Weighted clusters for the spin-1 Heisenberg model on the pendant-spin maple-leaf lattice, J = (1, 0.6, 0.3, 1)

Spins 1 sit on the infinite maple-leaf lattice with one extra site hanging from every site. Its 2D cell has twelve sites (A1 to A6, B1 to B6), and A6(0,−1) is A6 shifted by (0,−1) cells. Each cell's 21 bonds form four symmetry classes:
class 1, J₁ = 1: A1–A2, A1–A5, A2–A5, A3–A4, A3–A6, A4–A6 (making triangles)
class 2, J₂ = 0.6: A1–A6(0,−1), A2–A3, A4–A5(−1,0) (making dimers)
class 3, J₃ = 0.3: A1–A3(0,−1), A1–A4(1,0), A2–A4, A2–A6(0,−1), A3–A5, A5–A6(1,0) (making hexagons)
class 4, J₄ = 1: A1–B1, A2–B4, A3–B5, A4–B3, A5–B6, A6–B2 (to the pendant sites, making dimers)
H = Σ J Sᵢ·Sⱼ counts each bond once, with ħ = 1. Bound the ground-state energy per site, e.

Bounds are rounded outwards (lower ones down, upper ones up). Gaps and percentages come from the printed numbers.

Let c₁, c₂, c₃, c₄ be the means of ⟨S·S⟩ over each class. Then e = 0.5 c₁ + 0.15 c₂ + 0.15 c₃ + 0.5 c₄. Adding angular momenta shows c₂ + c₄ ≥ −3 on a two-arm star (A1, B1, A6(0,−1)), c₃ + c₄ ≥ −3 on a two-arm star (A1, B1, A3(0,−1)), 2c₁ + c₄ ≥ −4 on a three-arm star (A1, A2, A5, B1) and 2c₃ + c₄ ≥ −4 on a three-arm star (A1, B1, A3(0,−1), A4(1,0)). Multiplying by 0.15, 0.05, 0.25 and 0.05 and summing gives e ≥ −1.8000.

Any state bounds e from above. These repeat a unit along the given cell vectors, perhaps with commuting or disjoint gates on top, so that interval arithmetic can evaluate them on the infinite lattice.
optimized unit | repeated by | e ≤
24 unentangled spins | (1,2) (1,0) | −0.8639
24 spins with 42 commuting gates exp(−iθSᶻSᶻ), one a bond, in local axes | (1,2) (1,0) | −1.1034
four 6-site clusters | (1,2) (1,0) | −1.1898
four 6-site clusters joined by six 3-site gates | (1,2) (1,0) | −1.2123

For Anderson's cluster bound, spread one cell's total couplings, 6 for c₁, 1.8 for c₂, 1.8 for c₃ and 6 for c₄, over the matching terms in a cluster, to make an operator W. Averaged over its symmetry copies, ⟨W⟩ = 12e in the ground state, so e ≥ λ/12 for its lowest eigenvalue λ. The weights can be tuned, and other terms added with weights that cancel over equivalent places, since neither changes that average. These are five of 38 clusters tried with tuned weights, each the best trade-off of bound and simplicity in its size range, except III, picked as a weaker contrast:
I, A1 with four of its six neighbours: A1, A5, A2, A6(0,−1), B1
II, A1 with five of its six neighbours: A1, A3(0,−1), A6(0,−1), A2, A5, B1
III, a class-2 bond with two of its eight neighbours and two further sites: A1, A6(0,−1), A2, A3(0,−1), B4, B5(0,−1)
IV, a class-2 bond with six of its eight neighbours: A1, A6(0,−1), A2, A3(0,−1), A5, A4(0,−1), B1, B2(0,−1)
V, a class-1 triangle with six of its nine neighbours: A1, A2, A5, A3, A4(1,0), A6(0,−1), B1, B4, B6

The table has certified lower bounds on e, with the number of free weights in brackets. The gap is from a row's best bound to the best trial state's energy, relative to that energy's magnitude, 1.2123.
cluster | sites | bonds by class | equal weights | tuned weights | added pair terms | added four-site terms | gap | seconds
I | 5 | 3+1+1+1 | −1.5412 | −1.4034 (2) | −1.4034 (4) | none free | 16% | 0.1
II | 6 | 4+1+2+1 | −1.5454 | −1.3142 (4) | −1.3042 (8) | none free | 7.6% | 0.2
III | 6 | 2+1+2+2 | −1.5792 | none free | none free | none free | 30% | <0.1
IV | 8 | 6+1+2+2 | −1.4462 | −1.2955 (2) | −1.2918 (4) | none free | 6.6% | 0.7
V | 9 | 3+3+3+3 | −1.2701 | none free | none free | not run | 4.8% | 2
The 5 sites of I beat the 6 of III by 0.1758.

Number the sites of V from 1 to 9. Equal weights put 2 for c₁ on 1–2, 1–3, 2–3; 0.6 for c₂ on 1–6, 2–4, 3–5; 0.6 for c₃ on 1–5, 2–6, 3–4; 2 for c₄ on 1–7, 2–8, 3–9. For total Sᶻ = 0, 1, 2, 3, 4, W's lowest levels are −15.2400, −15.1653, −15.0962, −15.0179, −13.5333, and no other sector goes below the least of them. Interval Cholesky factorization proves W ≥ −15.2401, so e ≥ −1.2701.

So −1.2701 ≤ e ≤ −1.2123, which is 0.3484 to 0.4062 below the unentangled state's −0.8639. Diagonalizing 12 sites with periods (1,0) (0,1) gives an uncertified −1.2165.
uncertified mean | optimum of cluster V | best trial state | difference × coefficient in e
c₁ | −0.5776 | −0.5283 | 0.0247
c₂ | −0.4695 | −0.3684 | 0.0152
c₃ | −0.4695 | 0.0433 | 0.0769
c₄ | −1.6806 | −1.7989 | −0.0592
The last column adds up to 0.0576, which differs from cluster V's gap of 0.0578 owing to rounding.

Retuning cluster IV, without added terms, at other values of J₃ gives these bounds, beside its uncertified means:
J₃ | e ≥ | c₁ | c₂ | c₃ | c₄
−0.3 | −1.3962 | −0.66 | −0.89 | 0.75 | −1.64
−0.1 | −1.3279 | −0.66 | −0.93 | 0.61 | −1.65
0.1 | −1.2762 | −0.65 | −0.86 | 0.30 | −1.68
0.5 | −1.3708 | −0.57 | −0.08 | −0.93 | −1.68
0.7 | −1.4770 | −0.55 | 0.09 | −1.17 | −1.61
1.1 | −1.7404 | −0.50 | 0.24 | −1.43 | −1.48
Used as a trial state at another J₃, the original ground state has energy e + (0.5 c₃)(J₃ − 0.3), which can't be below that row's bound. Since e ≤ −1.2123, J₃ = 1.1 gives c₃ ≥ (−1.7404 + 1.2123)/0.4 ≥ −1.321 and J₃ = −0.1 gives c₃ ≤ (−1.3279 + 1.2123)/(−0.2) ≤ 0.578.